A rotor, row by row in Fourier space

(a) A particle on a ring has H = (p − 1/3)² + V on 2π-periodic functions, with p = −i d/dθ and V = −2 cos θ − 4 cos 3θ. Enclose its lowest energy E₀.
(b) As in (a), with V = −10 cos θ − 4 cos 3θ.

Bounds are rounded outwards (lower ones down, upper ones up). Gaps and percentages come from the rounded numbers as printed.

(a) On e^(inθ), H has the diagonal dₙ = (n − 1/3)², with −1 at distance 1 and −2 at distance 3. For weights wₙ > 0, 2|ab| ≤ ta² + b²/t with t = wₘ/wₙ on each link shows that H ≥ E if (dₙ − E)wₙ ≥ Σ|Hₙₘ|wₘ, summed over m ≠ n, in every row. Start from w = 1 and raise the weights to the least integers that work.

For E = −3 the weights are 2, 3, 4, 6, 5, 3, 2 at n = −3, …, 3:
  n = −3: (127/9)·2 = 254/9 ≥ (1 + 3) + 2(1 + 6) = 18
  n = −2: (76/9)·3 = 76/3 ≥ (2 + 4) + 2(1 + 5) = 18
  n = −1: (43/9)·4 = 172/9 ≥ (3 + 6) + 2(1 + 3) = 17
  n = 0: (28/9)·6 = 56/3 ≥ (4 + 5) + 2(2 + 2) = 17
  n = 1: (31/9)·5 = 155/9 ≥ (6 + 3) + 2(3 + 1) = 17
  n = 2: (52/9)·3 = 52/3 ≥ (5 + 2) + 2(4 + 1) = 17
  n = 3: (91/9)·2 = 182/9 ≥ (3 + 1) + 2(6 + 1) = 18
Further out w = 1, the left side is at least 148/9 and the right at most 15. So E₀ ≥ −3.

For E = −12/5 the weights are 2, 5, 9, 16, 26, 23, 13, 8, 4, 2 at n = −4, …, 5:
  n = −4: (953/45)·2 = 1906/45 ≥ (1 + 5) + 2(1 + 16) = 40
  n = −3: (608/45)·5 = 608/9 ≥ (2 + 9) + 2(1 + 26) = 65
  n = −2: (353/45)·9 = 353/5 ≥ (5 + 16) + 2(1 + 23) = 69
  n = −1: (188/45)·16 = 3008/45 ≥ (9 + 26) + 2(2 + 13) = 65
  n = 0: (113/45)·26 = 2938/45 ≥ (16 + 23) + 2(5 + 8) = 65
  n = 1: (128/45)·23 = 2944/45 ≥ (26 + 13) + 2(9 + 4) = 65
  n = 2: (233/45)·13 = 3029/45 ≥ (23 + 8) + 2(16 + 2) = 67
  n = 3: (428/45)·8 = 3424/45 ≥ (13 + 4) + 2(26 + 1) = 71
  n = 4: (713/45)·4 = 2852/45 ≥ (8 + 2) + 2(23 + 1) = 58
  n = 5: (1088/45)·2 = 2176/45 ≥ (4 + 1) + 2(13 + 1) = 33
Further out w = 1, the left side is at least 1388/45 and the right at most 23. So E₀ ≥ −12/5 = −2.4.

The amplitudes 1, 2, 4, 8, 13, 11, 6, 4, 2, 1 from n = −4 give E₀ ≤ [169/9 + 400/9 + 784/9 + 1024/9 + 169/9 + 484/9 + 100 + 1024/9 + 484/9 + 196/9 − 2(2 + 8 + 32 + 104 + 143 + 66 + 24 + 8 + 2) − 4(8 + 26 + 44 + 48 + 52 + 22 + 6)]/(1 + 4 + 16 + 64 + 169 + 121 + 36 + 16 + 4 + 1) = −61/27 < −2.259.

So −2.400 ≤ E₀ ≤ −2.259, a gap of 3.8% of the zero-point energy (3.70). Numerically (uncertified) E₀ ≈ −2.2961. On the same scale the lower bounds −3.000 and −2.400 miss it by 19% and 2.8%, and the upper by 1.0%.

(b) On e^(inθ), H has the diagonal dₙ = (n − 1/3)², with −5 at distance 1 and −2 at distance 3.

For E = −21/2 the weights are 2, 3, 5, 8, 10, 10, 7, 4, 2 at n = −4, …, 4:
  n = −4: (527/18)·2 = 527/9 ≥ 5(1 + 3) + 2(1 + 8) = 38
  n = −3: (389/18)·3 = 389/6 ≥ 5(2 + 5) + 2(1 + 10) = 57
  n = −2: (287/18)·5 = 1435/18 ≥ 5(3 + 8) + 2(1 + 10) = 77
  n = −1: (221/18)·8 = 884/9 ≥ 5(5 + 10) + 2(2 + 7) = 93
  n = 0: (191/18)·10 = 955/9 ≥ 5(8 + 10) + 2(3 + 4) = 104
  n = 1: (197/18)·10 = 985/9 ≥ 5(10 + 7) + 2(5 + 2) = 99
  n = 2: (239/18)·7 = 1673/18 ≥ 5(10 + 4) + 2(8 + 1) = 88
  n = 3: (317/18)·4 = 634/9 ≥ 5(7 + 2) + 2(10 + 1) = 67
  n = 4: (431/18)·2 = 431/9 ≥ 5(4 + 1) + 2(10 + 1) = 47
Further out w = 1, the left side is at least 581/18 and the right at most 31. So E₀ ≥ −21/2 = −10.5.

For E = −49/5 the weights are 2, 3, 7, 14, 27, 45, 58, 55, 39, 22, 11, 5, 2 at n = −6, …, 6:
  n = −6: (2246/45)·2 = 4492/45 ≥ 5(1 + 3) + 2(1 + 14) = 50
  n = −5: (1721/45)·3 = 1721/15 ≥ 5(2 + 7) + 2(1 + 27) = 101
  n = −4: (1286/45)·7 = 9002/45 ≥ 5(3 + 14) + 2(1 + 45) = 177
  n = −3: (941/45)·14 = 13174/45 ≥ 5(7 + 27) + 2(2 + 58) = 290
  n = −2: (686/45)·27 = 2058/5 ≥ 5(14 + 45) + 2(3 + 55) = 411
  n = −1: (521/45)·45 = 521 ≥ 5(27 + 58) + 2(7 + 39) = 517
  n = 0: (446/45)·58 = 25868/45 ≥ 5(45 + 55) + 2(14 + 22) = 572
  n = 1: (461/45)·55 = 5071/9 ≥ 5(58 + 39) + 2(27 + 11) = 561
  n = 2: (566/45)·39 = 7358/15 ≥ 5(55 + 22) + 2(45 + 5) = 485
  n = 3: (761/45)·22 = 16742/45 ≥ 5(39 + 11) + 2(58 + 2) = 370
  n = 4: (1046/45)·11 = 11506/45 ≥ 5(22 + 5) + 2(55 + 1) = 247
  n = 5: (1421/45)·5 = 1421/9 ≥ 5(11 + 2) + 2(39 + 1) = 145
  n = 6: (1886/45)·2 = 3772/45 ≥ 5(5 + 1) + 2(22 + 1) = 76
Further out w = 1, the left side is at least 2441/45 and the right at most 39. So E₀ ≥ −49/5 = −9.8.

The amplitudes 1, 2, 4, 7, 12, 16, 15, 11, 6, 3, 1 from n = −5 give E₀ ≤ [256/9 + 676/9 + 1600/9 + 2401/9 + 256 + 256/9 + 100 + 3025/9 + 256 + 121 + 196/9 − 10(2 + 8 + 28 + 84 + 192 + 240 + 165 + 66 + 18 + 3) − 4(7 + 24 + 64 + 105 + 132 + 96 + 45 + 11)]/(1 + 4 + 16 + 49 + 144 + 256 + 225 + 121 + 36 + 9 + 1) = −74957/7758 < −9.661.

So −9.800 ≤ E₀ ≤ −9.661, a gap of 3.2% of the zero-point energy (4.30). Numerically (uncertified) E₀ ≈ −9.6960. On the same scale the lower bounds −10.500 and −9.800 miss it by 19% and 2.4%, and the upper by 0.81%.